Delsarte–Yudin and Cohn–Woo three-point bounds for 34 particles on the sphere S⁵ with the logarithmic repulsion −ln r

N = 34 classical particles lie on the unit sphere in ℝ⁶, and r is the chord between two. The energy E sums −ln r over all 561 pairs, and E₀ is its minimum.

Bounds are rounded outwards (lower ones down, upper ones up). The percentages that pairs and triples leave or close come from the printed bounds.

With t = x·y = 1 − r²/2, a pair has f(t) = −½ ln(2 − 2t). The zonal polynomials of S⁵ are P₁ = t, P₂ = (6t² − 1)/5, P₃ = (8t³ − 3t)/5, P₄ = (80t⁴ − 48t² + 3)/35, P₅ = (24t⁵ − 20t³ + 3t)/7, … By the addition theorem, each structure factor S_k = 1 + (1/17) Σ_pairs P_k(t) is a sum of squares. For h = Σ c_k P_k,
E = 578 c₀ − 17 h(1) + Σ_pairs (f − h) + 17 Σ_(k≥1) c_k S_k,
so E₀ ≥ 578 c₀ − 17 h(1) if h ≤ f and c₁, c₂, … ≥ 0.

Where should h touch f? The uniform moments are ⟨t^j⟩ = 0, 1/6, 0, 1/16, 0, … If S₁ to S_m vanished, a particle's 33 partners would have Σ t^j = 34⟨t^j⟩ − 1 = −1, 14/3, −1, 9/8, −1, … up to j = m. Rule m, the Gauss or Radau quadrature for these sums, puts w partners at each root t of a polynomial. As f's derivatives are nonnegative, its Hermite interpolant there is an h ≤ f. Each has c_k ≥ 0, and proves E₀ ≥ 17 Σ w f. The last column is the rule's own 1 + Σ w P_(m+1)(t), which no real configuration can make negative. All entries are calculated from the unrounded t and w.
m | polynomial | t (w) | f(t) | lower bound | S_(m+1)
1 | 33t + 1 | −1/33 (33) | −0.3615 | −202.9 | −5.6
2 | (t + 1)(96t − 11) | −1 (4.29), 0.115 (28.71) | −0.6931, −0.2857 | −190.01 | −5.2
3 | 81t² + 15t − 11 | −0.473 (13.8), 0.287 (19.2) | −0.5401, −0.1772 | −184.501 | −0.70
4 | (t + 1)(88t² + 8t − 11) | −1 (0.57), −0.402 (14.74), 0.311 (17.68) | −0.6931, −0.5155, −0.1603 | −184.153 | 1.1
At m = 5, 56t³ + 120t² + 9t − 15 has a root outside (−1, 1). Rule 4 has S₆ = 3.1, S₇ = −0.15, S₈ = 0.67, S₉ = 0.71, S₁₀ = 1.8. Imposing S_k ≥ 0 up to k = 18 gives −184.149.

For an explicit h of degree 4, round the nodes to −1, −0.4, −0.4, 0.3, 0.3 (doubled where h is tangent). Calculated unrounded and shown to 6 decimals, f's divided differences are
order 0: −0.693147, −0.51481, −0.51481, −0.168236, −0.168236
order 1: 0.297229, 0.357143, 0.495105, 0.714286
order 2: 0.099856, 0.197089, 0.313115
order 3: 0.074794, 0.165752
order 4: 0.069967
h = −0.693147 + 0.297229(t + 1) + 0.099856(t + 1)(t + 0.4) + 0.074794(t + 1)(t + 0.4)² + 0.069967(t + 1)(t + 0.4)²(t − 0.3)
= −0.347367 + 0.499875t + 0.263872t² + 0.179745t³ + 0.069967t⁴
= −0.299015 + 0.567279 P₁ + 0.254877 P₂ + 0.112341 P₃ + 0.030611 P₄.
Here f − h = (t + 1)(t + 0.4)²(t − 0.3)² f⁽⁵⁾(ξ)/120 ≥ 0, h(1) = 0.66609 and E₀ ≥ −184.16.

Could real particles follow rule 4? Call its shells A, B, C. The polynomials ℓ_a = Σ ℓ_ak P_k that are 1 on shell a and 0 on the others are 0.0531 + 0.1159 P₁ + 1.0628 P₂, 0.3385 − 1.6159 P₁ − 1.9544 P₂, 0.6083 + 1.4999 P₁ + 0.8916 P₂. Sums of their products would be uniform averages, so a pair in shell c, at t, would carry 34 Σ ℓ_ak ℓ_bk P_k(t)/n_k − ℓ_a(1)δ_bc − ℓ_b(1)δ_ac triangles with the other sides a and b, where n_k = 1, 6, 20 counts harmonics. The table uses the unrounded t and ℓ, and takes each triangle on one of its sides.
ab on c | Gram determinant | count
AA on A | −4 | −0.524
AB on A | −1.965 | 1.374
AC on A | −0.475 | −1.275
BB on A | −0.646 | −4.406
BC on A | −0.008 | 17.774
CC on A | −0.387 | 1.185
BB on B | 0.386 | 4.373
BC on B | 0.681 | 9.54
CC on B | 0.567 | 7.45
CC on C | 0.77 | 10.434
The count is negative for AA on A, AC on A and BB on A. The count is positive, although a negative determinant forbids the triangle, for AB on A, BC on A and CC on A.

For three distinct particles x, y, z let u = x·y, v = x·z, p = y·z − uv and q = (1 − u²)(1 − v²). The zonal polynomials of the azimuths about x become Q₀ = 1, Q₁ = p, Q₂ = (5p² − q)/4, Q₃ = (7p³ − 3pq)/4, Q₄ = (21p⁴ − 14p²q + q²)/8, Q₅ = (33p⁵ − 30p³q + 5pq²)/8, … Averaged over triples, M_k[i, j] = 32⟨u^i v^j Q_k⟩ + ⟨u^(i+j) (1 − u²)^k⟩ is positive semidefinite, by the same addition theorem, and the Gram determinant requires q ≥ p². A semidefinite program adds this up to total degree D, and interval arithmetic verifies its bound.
D | moments | nearest shells t (w) with w > 0.06, uncertified | lower bound | seconds
8 | 40 | −1 (0.1), −0.86 (1), −0.38 (14.4), 0.25 (1.9), 0.32 (15.6) | −184.114 | 0.3
10 | 66 | …, −0.82 (0.9), −0.42 (11), −0.24 (3.7), 0.31 (17), 0.51 (0.2) | −184.077 | 0.97
12 | 101 | …, −0.76 (0.5), −0.56 (3.6), −0.33 (11.3), 0.17 (1.7), 0.33 (15.6) | −184.063 | 5.5
14 | 146 | …, −0.62 (2.5), −0.37 (11.3), −0.17 (1.5), 0.19 (2.8), 0.33 (14.5) | −184.0521 | 12
16 | 203 | …, −0.44 (3.3), −0.32 (9.5), 0.1 (0.6), 0.25 (5.2), 0.34 (11.7) | −184.0499 | 29

The best of 1000 numerical descents has, numerically, 5 kinds of site (12 + 8 + 8 + 4 + 2), with t from −0.978 to 0.552. Its verified energy gives −184.0499 ≤ E₀ ≤ −183.9535. Random positions average −163.63, so the correlation energy (the amount that the upper bound saves) is 20.32. Pairs alone leave 0.96% of the correlation energy. Triples close 17.9% of that at D = 8, 36.8% at D = 10, 44.0% at D = 12, 49.6% at D = 14 and 50.7% at D = 16, leaving 0.47%.

At D = 10 the gain over pairs (uncertified) falls to 91% without M₀, 14% without M₁, 36% without M₂ and 24% without M₃. It stays above 95% without any one of q ≥ p², M₄ and M₅. At D = 16, S₁ to S₈ are 0, 0.00039, 0, 0.051, 1.3, 2.5, 0.44, 0.58 in the relaxed optimum (where 0 means under 10⁻⁴) and 0, 0.0010, 0.0028, 0.077, 1.5, 2.2, 0.50, 0.65 in the trial. On the trial, the certificate's slack comes from penalized triangles (34%), M₃ (30%), M₁ (12%), M₂ (11%), M₄ (11%) and smaller terms (2%). No pair's slack can exceed the gap, so interval bounds on it show that a ground state has every r ≥ 0.27.